The vorticity at which a superconducting ring nucleates in a non-uniform field

The linearized Ginzburg–Landau operator H = (−i∇ − A)² acts on the continuum ring 1/2 < r < 1, with ∂ψ/∂r = 0 at r = 1/2 and ∂ψ/∂r = 0 at r = 1. The field is B = 14 − 8r², in the hole too, plus a line of 2/3 flux quanta at the centre, so A_φ = (2/3)/r + 7r − 2r³. Which angular factor e^(imφ) has the lowest level E, and what is E?

Bounds are rounded outwards (lower ones down, upper ones up). Gaps come from the printed numbers.

The enclosed flux is Φ = 2/3 + 7r² − 2r⁴ quanta, and sector m has the potential (m − Φ)²/r². Since 55/24 ≤ Φ ≤ 17/3, any m < 2 or m > 6 has a higher potential everywhere than the nearer of those two, and can't be lowest. Put r = 1/2 + ½x and call the radial function f(x). For f > 0 obeying the boundary conditions, a sector's lowest level lies within the range of Hf/f (Barta). When its numerator and denominator are expanded in x^j(1 − x)^(n − j), with n the larger degree, Hf/f is a weighted mean of the ratios of their coefficients. Numerical solutions suggest separating the sectors at 2.4.

m = 4: Hf = [−(576 + 1152x + 576x²)f″ − (576 + 576x)f′ + (1681 − 5904x + 3216x² + 4440x³ − 906x⁴ − 1008x⁵ + 72x⁷ + 9x⁸)f]/(144 + 288x + 144x²), with f′(1) = 0 and f′(0) = 0.
  f = 10 + 12x² − 25x³ + 19x⁴ − 5x⁵, f′ = 24x − 75x² + 76x³ − 25x⁴,
  Hf/f = (2986 − 14112x + 109356x² − 187705x³ + 163567x⁴ − 85781x⁵ − 31248x⁶ + 79554x⁷ − 14124x⁸ − 13758x⁹ + 3348x¹⁰ + 1143x¹¹ − 189x¹² − 45x¹³)/(1440 + 2880x + 3168x² − 144x³ − 2736x⁴ + 1152x⁵ + 1296x⁶ − 720x⁷).
The ratios are 2986/1440 ≈ 2.07, 24706/21600 ≈ 1.14, 172920/150048 ≈ 1.15, 937815/636624 ≈ 1.47, 3331447/1833264 ≈ 1.82, 7840879/3771648 ≈ 2.08, 12681068/5692176 ≈ 2.23, 14387488/6376320 ≈ 2.26, 11499788/5304240 ≈ 2.17, 6439004/3240864 ≈ 1.99, 2508864/1416528 ≈ 1.77, 680416/420336 ≈ 1.62, 126272/76032 ≈ 1.66, 12992/6336 ≈ 2.05, all below 2.4.

m = 2: Hf = [−(576 + 1152x + 576x²)f″ − (576 + 576x)f′ + (49 + 1008x + 5520x² + 3288x³ − 1194x⁴ − 1008x⁵ + 72x⁷ + 9x⁸)f]/(144 + 288x + 144x²).
  f = 5 − 3x² + 2x³, f′ = −6x + 6x²,
  Hf/f = (3701 + 8496x + 17085x² + 3146x³ − 20514x⁴ − 3864x⁵ + 10158x⁶ + 996x⁷ − 1971x⁸ − 216x⁹ + 117x¹⁰ + 18x¹¹)/(720 + 1440x + 288x² − 576x³ + 144x⁴ + 288x⁵).
The ratios are 3701/720 ≈ 5.14, 49207/9360 ≈ 5.26, 305600/54288 ≈ 5.63, 1149896/185616 ≈ 6.20, 2860564/416304 ≈ 6.87, 4869788/644400 ≈ 7.56, 5735920/704304 ≈ 8.14, 4654256/545328 ≈ 8.53, 2549824/294336 ≈ 8.66, 901696/105984 ≈ 8.51, 186368/23040 ≈ 8.09, 17152/2304 ≈ 7.44, all above 2.4.

m = 3: Hf = [−(576 + 1152x + 576x²)f″ − (576 + 576x)f′ + (289 − 2448x + 4368x² + 3864x³ − 1050x⁴ − 1008x⁵ + 72x⁷ + 9x⁸)f]/(144 + 288x + 144x²).
  f = 14 − 3x² − 5x³ + 9x⁴ − 3x⁵, f′ = −6x − 15x² + 36x³ − 15x⁴,
  Hf/f = (7502 − 6624x + 48189x² − 24677x³ − 18147x⁴ − 27243x⁵ + 30486x⁶ + 30954x⁷ − 15876x⁸ − 6138x⁹ + 2637x¹⁰ + 603x¹¹ − 135x¹² − 27x¹³)/(2016 + 4032x + 1584x² − 1584x³ − 576x⁴ + 1440x⁵ + 432x⁶ − 432x⁷).
The ratios are 7502/2016 ≈ 3.72, 90902/30240 ≈ 3.01, 553857/207216 ≈ 2.67, 2213790/858528 ≈ 2.58, 6292128/2399184 ≈ 2.62, 13026348/4776768 ≈ 2.73, 19727604/6976656 ≈ 2.83, 21791208/7578720 ≈ 2.88, 17451504/6135120 ≈ 2.84, 10057520/3664224 ≈ 2.74, 4133696/1573632 ≈ 2.63, 1189248/461376 ≈ 2.58, 224256/82944 ≈ 2.70, 21504/6912 ≈ 3.11, all above 2.4.

m = 5: Hf = [−(576 + 1152x + 576x²)f″ − (576 + 576x)f′ + (4225 − 9360x + 2064x² + 5016x³ − 762x⁴ − 1008x⁵ + 72x⁷ + 9x⁸)f]/(144 + 288x + 144x²).
  f = 2 + 5x² − 7x³ + 4x⁴ − x⁵, f′ = 10x − 21x² + 16x³ − 5x⁴,
  Hf/f = (2690 − 11808x + 46565x² − 83047x³ + 80272x⁴ − 18649x⁵ − 21306x⁶ + 18438x⁷ − 990x⁸ − 2910x⁹ + 549x¹⁰ + 225x¹¹ − 36x¹² − 9x¹³)/(288 + 576x + 1008x² + 432x³ − 720x⁴ + 288x⁶ − 144x⁷).
The ratios are 2690/288 ≈ 9.34, 23162/4320 ≈ 5.36, 114689/30384 ≈ 3.77, 419180/131904 ≈ 3.18, 1136467/391680 ≈ 2.90, 2266979/835056 ≈ 2.71, 3384208/1309248 ≈ 2.58, 3868580/1524240 ≈ 2.54, 3427420/1315872 ≈ 2.60, 2336812/831600 ≈ 2.81, 1189728/373968 ≈ 3.18, 425728/113328 ≈ 3.76, 95232/20736 ≈ 4.59, 9984/1728 ≈ 5.78, all above 2.4.

m = 6: Hf = [−(576 + 1152x + 576x²)f″ − (576 + 576x)f′ + (7921 − 12816x + 912x² + 5592x³ − 618x⁴ − 1008x⁵ + 72x⁷ + 9x⁸)f]/(144 + 288x + 144x²).
  f = 1 + 3x² − 2x³, f′ = 6x − 6x²,
  Hf/f = (4465 − 16272x + 35043x² − 38330x³ + 27750x⁴ + 13944x⁵ − 13038x⁶ − 1716x⁷ + 2025x⁸ + 216x⁹ − 117x¹⁰ − 18x¹¹)/(144 + 288x + 576x² + 576x³ − 144x⁴ − 288x⁵).
The ratios are 4465/144 ≈ 31.01, 32843/1872 ≈ 17.54, 117898/11376 ≈ 10.36, 281542/42480 ≈ 6.63, 503468/107280 ≈ 4.69, 724276/190224 ≈ 3.81, 884600/239184 ≈ 3.70, 902152/211536 ≈ 4.26, 696128/128160 ≈ 5.43, 359168/50400 ≈ 7.13, 107392/11520 ≈ 9.32, 13952/1152 ≈ 12.11, all above 2.4.

So the ground state has m = 4. Polynomials fitted to flatten Hf/f about the numerical energies, checked exactly, for it and for m = 3, which lies about 0.959 higher:
degree | E ≥ | E ≤ | m = 3 level ≥ | ≤ | E's gap/splitting | seconds
3 | −1.1 | 8.0 | 1.9 | 5.1 | 9.5 | 0.01
4 | 0.4 | 3.5 | 2.0 | 3.8 | 3.2 | 0.02
6 | 1.76 | 1.96 | 2.788 | 2.843 | 0.21 | 0.02
8 | 1.846 | 1.866 | 2.8125 | 2.8165 | 0.021 | 0.04
11 | 1.85579 | 1.85606 | 2.814457 | 2.814513 | 2.8e-4 | 0.06
15 | 1.85592412 | 1.85592486 | 2.81448480 | 2.81448493 | 7.7e-7 | 0.08

The candidate sectors' lowest levels are about 7.253 (m = 2), 2.8145 (m = 3), 1.8559 (m = 4), 3.779 (m = 5) and 8.040 (m = 6). The commutator bound H ≥ B would claim 6, which is false here: it omits a boundary term.

The lowest sector as B is scaled, with the flux line fixed:
factor | m | lower | upper
0.3 | 2 | 0.4503 | 0.4504
0.55 | 2 | 0.8041 | 0.8042
0.85 | 3 | 1.4735 | 1.4736
1 | 4 | 1.8559 | 1.8560
1.1 | 4 | 2.1904 | 2.1905